Is the ground state in a magnetic field rotationally symmetric?

A particle in the plane has H = −∇² − BL + B²r²/4 + v, with L its angular momentum, B = 10 and v = r²/4 − 16r. Let E(m) be its lowest energy with L = m. Without a field the ground state has m = 0. Prove or refute that it still has.

Bounds are rounded outwards (lower ones down, upper ones up). Differences and percentages come from the rounded numbers as printed.

For ψ = rᵐe^(imθ)f(r) with m ≥ 0, f is a radial function in 2m + 2 dimensions with V = v + B²r²/4 − mB, and E(−m) = E(m) + 2mB.

For m = 5, V = 101r²/4 − 16r − 50. The state f = e^(−a²r²/2) has ⟨rⁿ⁺²⟩/⟨rⁿ⟩ = (n + 12)/(2a²) and ⟨r⟩ = 693√π/(512a), and kinetic energy 6a². So ⟨H⟩ = 6a² + 303/(2a²) − 693√π/(32a) − 50, which has a minimum near a = 2.08, and a = 2 gives E(5) ≤ 24 + 303/8 − 693√π/64 − 50 = 95/8 − 693√π/64 < −7.31.

For m = 0, V = 101r²/4 − 16r. For real W(r), integrating ‖ψ′ + Wψ‖² by parts gives H = A†A + U, with A = d/dr + W and U = V + div W − W², where div W = W′ + W/r (it is enough to treat ψ that vanish near r = 0). As A†A ≥ 0, E(0) ≥ inf U, and a number lies under U if the difference can be written with no negative term. With W = ar, U = (101/4 − a²)r² − 16r + 2a, and inf U is largest near a = 3.28. For W = 3r,
  div W = 6 and W² = 9r²
  U = 65r²/4 − 16r + 6
  U − 2 = 65r²/4 − 16r + 4 = 16(r − 1/2)² + r²/4 ≥ 0
so E(0) ≥ 2.

So the claim is false. Uncertified, the levels for m = 0 to 5 are 3.097, −0.045, −2.372, −4.300, −5.980 and −7.486. The proved E(0) − E(5) ≥ 2 + 7.31 = 9.31 is 88% of the numerical difference.